Proving the ground-state spin of ions of spin 1 and 3/2 joined by a ligand at 95° as the hopping varies

The cluster has seven orbitals and nine electrons, with model parameters in eV:
- ion A: orbitals d₁ and d₂ at ε = −3.8; U = 4, J = 0.6
- ligand L: orbitals x and y at ε = −6; U = 4, J = 1.2
- ion B: orbitals d₁, d₂ and d₃ at ε = −6.6; U = 4, J = 0.6
Each atom has Σ εᵢnᵢ + U Σ nᵢ↑nᵢ↓, plus Kanamori's (U − 5J/2)nᵢnⱼ − 2J Sᵢ·Sⱼ + J(c†ᵢ↑c†ᵢ↓cⱼ↓cⱼ↑ + h.c.) for each pair of its orbitals. The hopping −t Σσ (c†ᵢσ cⱼσ + h.c.) has t = 0.74 for A(d₁)–L(x); t = −0.74 for B(d₁)–L(x); t = 0.68 for A(d₁)–L(y) and B(d₁)–L(y).

Let H(λ) be this Hamiltonian with every hopping multiplied by λ. E(S) is the finite model's lowest energy with nine electrons and total spin S. Which spin is lowest at each point of 1.6 ≤ λ ≤ 2.4?

Lower bounds are rounded down, intervals where the spin is proved are rounded inwards, and those that contain a crossing outwards. Percentages come from the printed intervals.

Values on a grid prove nothing in between, but each E is a minimum of functions linear in λ, and so is concave. It therefore lies above the chord through any two lower bounds, between their points, and below the straight line ⟨H(λ)⟩ of any one trial state, whose slope is that state's hopping energy per unit λ. The lower bounds below come from verified Cholesky factorizations (the numbers of multiplets are 224 for S = 3/2 and 21 for S = 5/2; 0.3 s in all), and the lines from the lowest state at each point, rounded upwards.

λ | E(3/2) ≥ | line above E(3/2) | E(5/2) ≥ | line above E(5/2) | other spins ≥
1.6 | −31.9724 | −29.68 − 1.4326λ | −31.9874 | −29.6604 − 1.4543λ | −31.9630
2 | −32.5749 | −29.4323 − 1.5712λ | −32.5989 | −29.4106 − 1.5941λ | −32.5595
2.2 | −32.8946 | −29.3215 − 1.624λ | −32.9231 | −29.3006 − 1.6465λ | −32.8760
2.26 | −33.0018 | −27.5058 − 2.4318λ | −33.0223 | −29.2695 − 1.6604λ | −32.9729
2.4 | −33.3450 | −27.4181 − 2.4694λ | −33.2569 | −29.2001 − 1.6902λ | −33.2022

The lines above E(5/2) from λ = 1.6 and 2 meet at λ ≈ 1.78684, at a height of −32.2590. The nearest rival chord, under E(3/2), is at −32.2538 there and clears both ends too, so S = 5/2 on that whole interval. Between λ = 2.26 and 2.4, the chord under E(3/2) minus the line −29.2695 − 1.6604λ above E(5/2) goes from 0.020204 to −0.09054, which gives S = 5/2 from 2.26 up to 2.2855. Between λ = 2.4 and 2.26, the chord under E(5/2) minus the line −27.4181 − 2.4694λ above E(3/2) goes from 0.08776 to −0.023356, which gives S = 3/2 from 2.4 down to 2.290. The points were chosen one at a time, each near the middle of a long stretch that was still open. Using every interval's chords and the lines from its two ends, they decide this much:

point added | proved | share of the range left open
1.6 and 2.4 | S = 5/2 on (1.6, 1.656); S = 3/2 on (2.301, 2.4) | 81%
2 | S = 5/2 on (1.6, 2.072); S = 3/2 on (2.294, 2.4) | 28%
2.2 | S = 5/2 on (1.6, 2.246); S = 3/2 on (2.291, 2.4) | 5.6%
2.26 | S = 5/2 on (1.6, 2.2855); S = 3/2 on (2.2873, 2.4) | 0.23%

The sextet and the quartet cross somewhere in 2.2855 ≤ λ ≤ 2.2873. At λ = 2.26 their lines' slopes are −1.6604 and −2.4318, so raising λ favours the quartet.